Exactly solvable pieces for the spin-1/2 Heisenberg model on a 4/9-depleted simple cubic lattice, J = (3/4, 1/3, 1/3, 1)

Spins 1/2 sit on an infinite simple cubic lattice with 4/9 of its sites removed. Its 3D cell has five sites (A, B1 to B4), and B1(1,0,0) is B1 shifted by (1,0,0) cells. Each cell's eleven bonds form four symmetry classes:
class 1, J₁ = 3/4: B1–B1(1,0,0), B2–B2(1,0,0), B3–B3(1,0,0), B4–B4(1,0,0) (making chains)
class 2, J₂ = 1/3: A–A(1,0,0) (making chains)
class 3, J₃ = 1/3: A–B1(0,−1,0), A–B2, A–B3, A–B4(0,0,1) (making four-arm stars)
class 4, J₄ = 1: B1–B2, B3–B4 (making dimers)
H = Σ J Sᵢ·Sⱼ counts each bond once, with ħ = 1. Bound the ground-state energy per site, e.

Decimal bounds are rounded outwards (lower ones down, upper ones up). Gaps and percentages come from the printed numbers.

Let cₖ be the mean of ⟨S·S⟩ over class k. The classes have 4/5, 1/5, 4/5 and 2/5 bonds per site, so e = (3/5)c₁ + (1/15)c₂ + (4/15)c₃ + (2/5)c₄. An operator inequality on a small piece, averaged over its symmetry copies, constrains c₁, c₂, c₃ and c₄ in any state. Minimizing e under such constraints gives a lower bound. A piece's sites are numbered as listed, and a sum of spins shares its letter with its quantum number.

Single bonds allow −3/4 ≤ c₁, c₂, c₃, c₄ ≤ 1/4, so e ≥ −1, with the optimum c = (−3/4, −3/4, −3/4, −3/4).

Stars.
(a) On the three-arm star {B1, B2, B1(1,0,0), B1(−1,0,0)}, K = S₂+S₃+S₄ and T = S₁+K give S₁·K = (1/2)T(T+1) − (1/2)K(K+1) − 3/8, with minimum −5/4 at (K, T) = (3/2, 1) (next −3/4 at (1/2, 0), then 1/4 at (1/2, 1)). Its bonds 1–3, 1–4 (class 1) and 1–2 (class 4) give 2c₁ + c₄ ≥ −5/4, which the last optimum's −9/4 violates.
(b) The three-arm star {B1, B2, A(0,1,0), B1(1,0,0)} has the levels of (a). Its bonds 1–4 (class 1), 1–3 (class 3) and 1–2 (class 4) give c₁ + c₃ + c₄ ≥ −5/4, which the last optimum's −9/4 violates.
(c) On the four-arm star {A, B2, B3, A(1,0,0), A(−1,0,0)}, K = S₂+S₃+S₄+S₅ and T = S₁+K give S₁·K = (1/2)T(T+1) − (1/2)K(K+1) − 3/8, with minimum −3/2 at (K, T) = (2, 3/2) (next −1 at (1, 1/2), then 0 at (0, 1/2)). Its bonds 1–4, 1–5 (class 2) and 1–2, 1–3 (class 3) give 2c₂ + 2c₃ ≥ −3/2, which the last optimum's −3 violates.
By (a), (b) and (c), e = (1/5)(2c₁ + c₄) + (1/5)(c₁ + c₃ + c₄) + (1/30)(2c₂ + 2c₃) ≥ −1/4 − 1/4 − 1/20 = −11/20, now at c = (−1/4, −1/2, −1/4, −3/4).

Complete multipartite pieces.
(d) On the square {A, B2(1,0,0), B2, A(1,0,0)} (opposite corners first), K = S₁+S₂, L = S₃+S₄ and T = K+L give K·L = (1/2)T(T+1) − (1/2)L(L+1) − (1/2)K(K+1), with minimum −2 at (K, L, T) = (1, 1, 0) (next −1 at (1, 1, 1)). Its bonds 2–3 (class 1), 1–4 (class 2) and 1–3, 2–4 (class 3) give c₁ + c₂ + 2c₃ ≥ −2, which the last optimum's −5/4 satisfies.
They gain nothing, as c = (−1/4, −1/2, −1/4, −3/4) still satisfies both inequalities kept for these pieces. The other is 2c₁ + 2c₄ ≥ −2, from equal weights on the square {B1, B2(1,0,0), B2, B1(1,0,0)} (opposite corners first).

Trial states give upper bounds.
Put B2 and B3 down and A, B1 and B4 up, reversing with each step along the first, second or third axis. Then 4 of 4, 1 of 1, 4 of 4 and 2 of 2 bonds are antiparallel, so c = (−1/4, −1/4, −1/4, −1/4) and e ≤ −1/3 < −0.3333.
On each antiparallel bond of class 1, 2 or 4, with i up and j down, now apply exp(−2iθ SˣᵢSʸⱼ), and write s = sin θ, u = cos θ. These gates commute, and a partner of spin S shortens a site's mean spin by u^(2S). Summing 2S over a site's partners gives m = 2 (A) and 3 (B1, B2, B3, B4). With g = uᵐ⁻¹, a gated bond's ⟨S·S⟩ is multiplied by gᵢgⱼ + s(gᵢ + gⱼ), and any other's by u^(2S) for each partner that its ends don't share:
  c₁ = −(1/4)u⁴ − (1/2)su²
  c₂ = −(1/4)u² − (1/2)su
  c₃ = −(1/4)u⁵
  c₄ = −(1/4)u⁴ − (1/2)su²
At s = 0.31, c ≈ (−0.3444, −0.3733, −0.1942, −0.3444) and e ≤ −0.4210.
Or isolate the bond {A, A(1,0,0)} and the bonds {B1, B2}, {B3, B4}, {B1(1,0,0), B2(1,0,0)} and {B3(1,0,0), B4(1,0,0)}, repeated by (2,0,0), (0,1,0) and (0,0,1). Rotation-averaged ground states make all other bonds vanish. So e ≤ (−1/4 − 4 × 3/4)/10 = −13/40 = −0.325.

Each row keeps the pieces above it, except in the last column. Gaps run from the exact fractions above to the −0.4210 of the gated state, relative to its magnitude.
pieces added | inequalities kept for these pieces (the strongest for each left side) | e ≥ | gap | e ≥ from these and single bonds
single bonds | 8 | −1.0000 | 138% | −1.0000
stars | 14 | −0.5500 | 31% | −0.5500
complete multipartite pieces | 2 | −0.5500 | 31% | −0.7334
The last column also rests on:
  for complete multipartite pieces, e = (2/15)c₁ + (2/15)c₃ + (1/15)(c₁ + c₂ + 2c₃) + (1/5)(2c₁ + 2c₄) ≥ −1/10 − 1/10 − 2/15 − 2/5 = −11/15
Of the inequalities kept in all rows together, eleven aren't printed above, as no bound in the table needs them.

So −0.5500 ≤ e ≤ −0.4210. The gated state leaves slack 0.2168 in (a), 0.3670 in (b) and 0.3650 in (c). Multiplied by 1/5, 1/5 and 1/30, that is 34%, 57% and 9% of the gap of 0.1290. With e ≤ −0.4210, single bonds and the lettered inequalities force c₁ ≤ 0.073.

Varying J₁ alone also uses:
  2c₁ ≥ −1, from equal weights on the two-arm star {B1, B1(1,0,0), B1(−1,0,0)}
  c₃ + c₄ ≥ −1, from equal weights on the two-arm star {B1, B2, A(0,1,0)}
  2c₁ + c₃ + c₄ ≥ −3/2, from equal weights on the four-arm star {B1, B2, A(0,1,0), B1(1,0,0), B1(−1,0,0)}
The bound is then a broken line:
J₁ | optimal c | e ≥
0 to 1 | (−1/4, −1/2, −1/4, −3/4) | −2/5 − (1/5)J₁
1 to 2 | (−1/2, −1/2, −1/4, −1/4) | −1/5 − (2/5)J₁